Weighted clusters for the spin-1/2 ring-exchange model on the pendant-spin hexaboride net, J = (1, 1, 1), K = 0.1

Spins 1/2 sit on the infinite hexaboride net with one extra site hanging from every site. Its 3D cell has twelve sites (A1 to A6, B1 to B6), and A5(1,0,0) is A5 shifted by (1,0,0) cells. Each cell's 21 bonds form three symmetry classes:
class 1, J₁ = 1: A1–A2, A1–A3, A1–A4, A1–A6, A2–A3, A2–A4, A2–A5, A3–A5, A3–A6, A4–A5, A4–A6, A5–A6 (making octahedra)
class 2, J₂ = 1: A1–A5(1,0,0), A2–A6(0,−1,0), A3–A4(0,0,−1) (making dimers)
class 3, J₃ = 1: A1–B1, A2–B2, A3–B6, A4–B5, A5–B4, A6–B3 (to the pendant sites, making dimers)
H = Σ J Sᵢ·Sⱼ + K Σ R counts each bond once, with K = 0.1 and ħ = 1. Each cell has a term R on the rings A1–A2–A5–A6, A1–A3–A5–A4 and A2–A3–A6–A4. It is the cyclic permutation of the four spins plus its inverse. Bound the ground-state energy per site, e.

Bounds are rounded outwards (lower ones down, upper ones up). Unless stated otherwise, gaps and percentages come from the printed numbers.

Let c₁, c₂, c₃ be the means of ⟨S·S⟩ over each class and r that of ⟨R⟩ over the rings. Then e = c₁ + 0.25 c₂ + 0.5 c₃ + 0.025 r. One bond has S·S = −3/4, 1/4 at total spin 0, 1, with levels −0.75, 0.25. R lies between −2 and 2. Term by term, e ≥ −(7/4) × 0.75 − (1/4) × 0.2 = −1.3625.

Any state bounds e from above. These repeat a unit along the given cell vectors, perhaps with commuting or disjoint gates on top, so that interval arithmetic can evaluate them on the infinite lattice.
optimized unit | repeated by | e ≤
24 unentangled spins | (1,1,0) (1,0,1) (0,1,1) | −0.3093
two 12-site clusters | (1,1,0) (1,0,1) (0,1,1) | −0.4526
two 12-site clusters joined by six 4-site gates | (1,0,0) (0,1,0) (0,0,2) | −0.4688

For Anderson's cluster bound, spread one cell's total couplings, 12 for c₁, 3 for c₂, 6 for c₃ and 0.3 for r, over the matching terms in a cluster, to make an operator W. Averaged over its symmetry copies, ⟨W⟩ = 12e in the ground state, so e ≥ λ/12 for its lowest eigenvalue λ. The weights can be tuned, and other terms added with weights that cancel over equivalent places, since neither changes that average. These are five of 38 clusters tried with tuned weights, each the best trade-off of bound and simplicity in its size range, except III, picked as a weaker contrast:
I, A1 with its six neighbours and two further sites: A1, A2, A3, A4, A6, A5, A5(1,0,0), B1, B2
II, a class-1 triangle with eight of its nine neighbours: A1, A2, A4, A6, B2, A3, A5, B1, B5, A3(0,0,1), A5(1,0,0)
III, a class-1 square with six of its ten neighbours and two further sites: A1, A2, A5, A6, A3, A4, B5, B6, A1(−1,0,0), A2(0,1,0), A5(1,0,0), A6(0,−1,0)
IV, a class-1 triangle with its nine neighbours and one further site: A1, A2, A4, A6, B2, A3, A5, A6(0,−1,0), B1, B5, A3(0,0,1), A5(1,0,0), B3(0,−1,0)
V, a class-1 bond with its eight neighbours and six further sites: A1, A2, A3, A4, A5, A6, B1, B2, A5(1,0,0), A6(0,−1,0), B5, B6, B3(0,−1,0), B4(1,0,0), A3(0,0,1), A4(0,0,−1)

The table has certified lower bounds on e, with the number of free weights in brackets. The gap is from a row's best bound to the best trial state's energy, relative to 0.4751, that state's depth below the infinite-temperature energy 0.00625.
cluster | sites | bonds by class | equal weights | tuned weights | added pair terms | added four-site terms | gap | seconds
I | 9 | 12+1+2 | −0.6043 | −0.5131 (10) | −0.5074 (20) | −0.5031 (162) | 7.2% | 3
II | 11 | 12+2+3 | −0.5405 | −0.5050 (8) | −0.5034 (20) | not run | 7.3% | 0.5
III | 12 | 12+4+2 | −0.6276 | −0.6168 (2) | −0.6163 (4) | −0.6163 (24) | 31% | 1
IV | 13 | 12+3+4 | −0.5418 | −0.5006 (10) | −0.4923 (30) | not run | 4.9% | 3
V | 16 | 12+4+6 | −0.5369 | −0.4932 (8) | −0.4858 (29) | not run | 3.6% | 27
On V, tuned weights close 64% of the gap from −0.5369 and added pair terms 11%. The 9 sites of I beat the 12 of III by 0.1132.

Number the sites of V from 1 to 16. Each row's terms share its weight evenly.
for | terms | equal weight | mean in a ground state of that W | tuned weight
c₁ | 1–2 | 1 | −0.083 | 2.01
c₁ | 1–3, 1–4, 2–3, 2–4 | 4 | −0.188 | 6.2
c₁ | 1–6, 2–5 | 2 | −0.228 | 1.9
c₁ | 3–5, 3–6, 4–5, 4–6 | 4 | −0.077 | 1.91
c₁ | 5–6 | 1 | −0.535 | −0.02
c₂ | 1–9, 2–10 | 1.5 | −0.143 | 2.03
c₂ | 3–16, 4–15 | 1.5 | −0.342 | 0.97
c₃ | 1–7, 2–8 | 2 | −0.495 | 3.69
c₃ | 3–12, 4–11 | 2 | −0.470 | 1.97
c₃ | 9–14, 10–13 | 2 | −0.722 | 0.34
r | 1–2–5–6 | 0.1 | −1.086 | 0.1
r | 1–3–5–4, 2–3–6–4 | 0.2 | −0.493 | 0.2
Equal weights let c₁ be −0.535 on 5–6 but −0.077 on the equivalent 3–5. Tuning gives these two terms the weights −0.020 and 0.48, and both means become −0.151 in a mixture of the tuned W's lowest states. For total Sᶻ = 0, 1, 2, 3, 4, W's lowest levels are −5.9186, −5.9186, −5.9186, −5.7606, −5.5131, and no other sector goes below the least of them. With these rounded weights, interval Cholesky factorization proves W ≥ −5.9186, so e ≥ −0.4933. The table's −0.4932 comes from a separate certificate, with the weights tuned to seven decimals.

That optimum still tells apart operators that the lattice makes equivalent. Added terms equalize the sets (a), (b) and (c) in turn, each the best of up to four tried, using eight of the 21 further free weights.
set | added terms | mean just before its turn | weight
(a) | S·S on 1–10, 2–9 | 0.087 | 0.13
(a) | S·S on 1–15, 1–16, 2–15, 2–16 | 0.070 | −0.7
(a) | S·S on 3–9, 3–10, 4–9, 4–10 | 0.086 | 0.24
(a) | S·S on 5–10, 6–9 | 0.114 | 0
(a) | S·S on 5–15, 5–16, 6–15, 6–16 | 0.129 | 0.33
(b) | S·S on 1–14, 2–13 | 0.172 | −1.98
(b) | S·S on 7–9, 8–10 | 0.207 | 1.52
(b) | S·S on 11–15, 12–16 | 0.214 | 0.46
(c) | S·S on 1–13, 2–14 | −0.091 | 0.32
(c) | S·S on 3–13, 3–14, 4–13, 4–14 | −0.069 | 0.02
(c) | S·S on 5–13, 6–14 | −0.157 | −0.34
The twelve earlier weights are now 2.08, 6.03, 1.99, 1.93, −0.03, 1.92, 1.08, 3.97, 1.92, 0.11, 0.1, 0.2. With this rounding, W ≥ −5.8450, so e ≥ −0.4871, a gain of 0.0062. With unrounded weights, the three steps bring 37%, 50% and 13% of the gain. The table's −0.4858 comes from a separate certificate, with all 29 free weights tuned to seven decimals.

The best lower bound is the table's entry for V with added pair terms, whose certificate isn't printed. So −0.4858 ≤ e ≤ −0.4688, which is 0.1595 to 0.1765 below the unentangled state's −0.3093. Diagonalizing 12 sites with periods (1,0,0) (0,1,0) (0,0,1) gives an uncertified −0.4472, which the upper bound rules out for the infinite lattice.
uncertified mean | optimum of cluster V | best trial state | difference × coefficient in e
c₁ | −0.1420 | −0.1236 | 0.0184
c₂ | −0.2525 | −0.1463 | 0.0266
c₃ | −0.5463 | −0.6073 | −0.0305
r | −0.2990 | −0.2015 | 0.0024
The last column adds up to 0.0169, which differs from cluster V's gap of 0.0170 owing to rounding.

Retuning cluster IV, without added terms, at other values of K gives these bounds, beside its uncertified means:
K | e ≥ | c₁ | c₂ | c₃ | r
−0.5 | −0.5840 | −0.15 | −0.25 | −0.44 | 1.24
−0.3 | −0.5314 | −0.14 | −0.28 | −0.52 | 0.84
−0.1 | −0.5018 | −0.14 | −0.29 | −0.56 | 0.32
0.3 | −0.5318 | −0.19 | −0.24 | −0.43 | −0.96
0.5 | −0.5923 | −0.21 | −0.19 | −0.31 | −1.42
0.9 | −0.7559 | −0.23 | −0.12 | −0.19 | −1.78
Used as a trial state at another K, the original ground state has energy e + (0.25 r)(K − 0.1), which can't be below that row's bound. Since e ≤ −0.4688, K = 0.5 gives r ≥ (−0.5923 + 0.4688)/0.1 ≥ −1.235 and K = −0.3 gives r ≤ (−0.5314 + 0.4688)/(−0.1) ≤ 0.626.